Zero-range trimers of two identical ¹⁷⁴Yb bosons and one ⁴⁰K atom

Two identical ¹⁷⁴Yb bosons and one ⁴⁰K atom are at rest in the continuum, with orbital angular momentum L = 0. Units are such that ħ²/2m = 20/87 and 1. The ¹⁷⁴Yb–⁴⁰K and ¹⁷⁴Yb–¹⁷⁴Yb pairs have zero-range s-wave forces, which act only while the third particle's wave number q is below Λ = 1. The scattering length is a₁ = −30, −100, −1000, ∞, 1000, 200 or 10 for the first, with a₂ = ∞. Enclose the trimers' energies E = −B.

Bounds and ranges are rounded outwards (lower ends down, upper ends up), with λ and each entry of Schur's maximum rounded up. Percentage excesses and successive ratios come from the printed bounds.

Counting levels. Below the dimer threshold, the number of levels under −B equals the number of eigenvalues above 1 of the Skorniakov–Ter-Martirosian kernel K(q, q′) on 0 < q < Λ (Birman–Schwinger). With k = ħ²/2m, a pair ij and its spectator l have kinetic energy κp² + νq², where κ = kᵢ + kⱼ and ν = kₗ + kᵢkⱼ/κ, and d(q) is the pair's inverse scattering amplitude. Passing a particle k from a pair κ to a pair κ′ contributes w/(π sin φ) times the Legendre function Q₀(z) = artanh(1/z), where sin φ = k/√(κκ′) and w counts the exchanges:
¹⁷⁴Yb–⁴⁰K has κ = 107/87 and ν ≈ 0.4168, so d₁(q) = √(0.3389q² + (87/107)B) − 1/a₁;
¹⁷⁴Yb–¹⁷⁴Yb has κ = 40/87 and ν = 97/87, so d₂(q) = √((97/40)q² + (87/40)B) − 1/a₂;
w = 1 and sin φ ≈ 0.8131 give K₁₁ ≈ 0.3915 Q₀[((107/87)q² + (107/87)q′² + B)/(2qq′)]/√(d₁(q) d₁(q′));
w = √2 and sin φ ≈ 0.3057 give K₁₂ ≈ 1.473 Q₀[((40/87)q² + (107/87)q′² + B)/((40/87)qq′)]/√(d₁(q) d₂(q′)).
K is symmetric, and its other blocks vanish. These decimals are rounded, and everything is calculated from the unrounded κ, ν and sin φ.

Scale invariance. At B = 1/a = 0 and without the cut-off, each block multiplies q^(is − 1/2) by 2w sinh(φs)/[s sin 2φ cosh(πs/2)], with q measured in units of √κ. At s = 0 these form the matrix [2.0058, 1.5095; 1.5095, 0], whose top eigenvalue is at most λ = 2.816. It falls to 1 at s₀ ∈ [1.16258, 1.16259], so when every a is infinite there is an Efimov tower, with energy ratios tending to exp(2π/s₀) ≈ 222.4. Since Q₀ is positive and falls as B grows, Schur's test rules out levels below −B if d(q) ≥ λq√(ν/κ) for all q < Λ. Take a₁ = ∞. The worst q is Λ, so B ≤ max of κ(λΛ√(ν/κ) + 1/a)² − νΛ², that is of 2.89 and 7.73.

Sharper tests. A trace of K² or K⁴ below 1 also excludes levels. For two-sided bounds, K is interpolated at n Gauss points on each of about 7 panels (more at shallower depths). Analyticity bounds the error in the Hilbert–Schmidt norm by a δ ∝ 3⁻ⁿ, and no eigenvalue moves by more. For the lowest level:
test | B ≥ | B ≤ | its excess over the best lower bound | time
Schur's test | – | 7.73 | 17480% | <0.01 s
tr K² < 1 | – | 0.0523 | 19% | 0.08 s
tr K⁴ < 1 | – | 0.044250 | 0.64% | 0.07 s
n = 7, δ ≈ 0.059 | 0.026 | 0.058 | 32% | 0.1 s
n = 10, δ ≈ 0.0022 | 0.0435 | 0.0445 | 1.2% | 0.1 s
n = 14, δ ≈ 2.7×10⁻⁵ | 0.043964 | 0.043976 | 0.014% | 0.1 s
n = 19, δ ≈ 1.1×10⁻⁷ | 0.04396969 | 0.04396983 | 0.00032% | 0.2 s
At that level K's largest eigenvalues in size are about 1.000, −0.281, 0.183, 0.041 and −0.035; all but the 1 are slack in the traces. The leading eigenvector is 78% ¹⁷⁴Yb–⁴⁰K and 22% ¹⁷⁴Yb–¹⁷⁴Yb. As the depth below threshold shrinks, the three highest eigenvalues rise (uncertified; the trace runs over all, unrounded):
depth | first | second | third | tr K²
4 | 0.0360 | 0.00019 | 2.2×10⁻⁶ | 0.001393
0.4 | 0.3524 | 0.0214 | 0.00210 | 0.1346
0.04 | 1.028 | 0.1946 | 0.0443 | 1.181
0.004 | 1.591 | 0.5267 | 0.1768 | 3.060
0.0004 | 1.954 | 0.8884 | 0.3794 | 5.150
4×10⁻⁶ | 2.339 | 1.484 | 0.8485 | 9.399
4×10⁻⁸ | 2.518 | 1.880 | 1.271 | 13.65

The spectrum, with n = 19 (14 for the last column) and up to five levels. Depths are measured from the threshold.
a₁ | threshold B | depths of the levels | any other is shallower than
−30 | 0 | [0.03320, 0.03321] | 4×10⁻¹⁰
−100 | 0 | [0.04057, 0.04058]; [2.231×10⁻⁵, 2.232×10⁻⁵] | 4×10⁻¹⁰
−1000 | 0 | [0.04362, 0.04363]; [0.0001648, 0.0001649] | 4×10⁻¹⁰
∞ | 0 | [0.043969, 0.043970]; [0.00018860, 0.00018861]; [8.4786×10⁻⁷, 8.4789×10⁻⁷]; [3.8122×10⁻⁹, 3.8126×10⁻⁹] | 4×10⁻¹⁰
1000 | 1.230×10⁻⁶ | [0.04431, 0.04432]; [0.0002127, 0.0002128]; [2.150×10⁻⁶, 2.151×10⁻⁶] | 4×10⁻¹⁰
200 | 3.075×10⁻⁵ | [0.04568, 0.04569]; [0.0003014, 0.0003015]; [2.907×10⁻⁶, 2.909×10⁻⁶] | 3×10⁻⁹
10 | 0.01230 | [0.07373, 0.07374]; [0.0003963, 0.0003964] | 1×10⁻⁶
At a = ∞ successive ratios lie in [233.1, 233.2], [222.4, 222.5] and [222.3, 222.5], against the limit of about 222.4.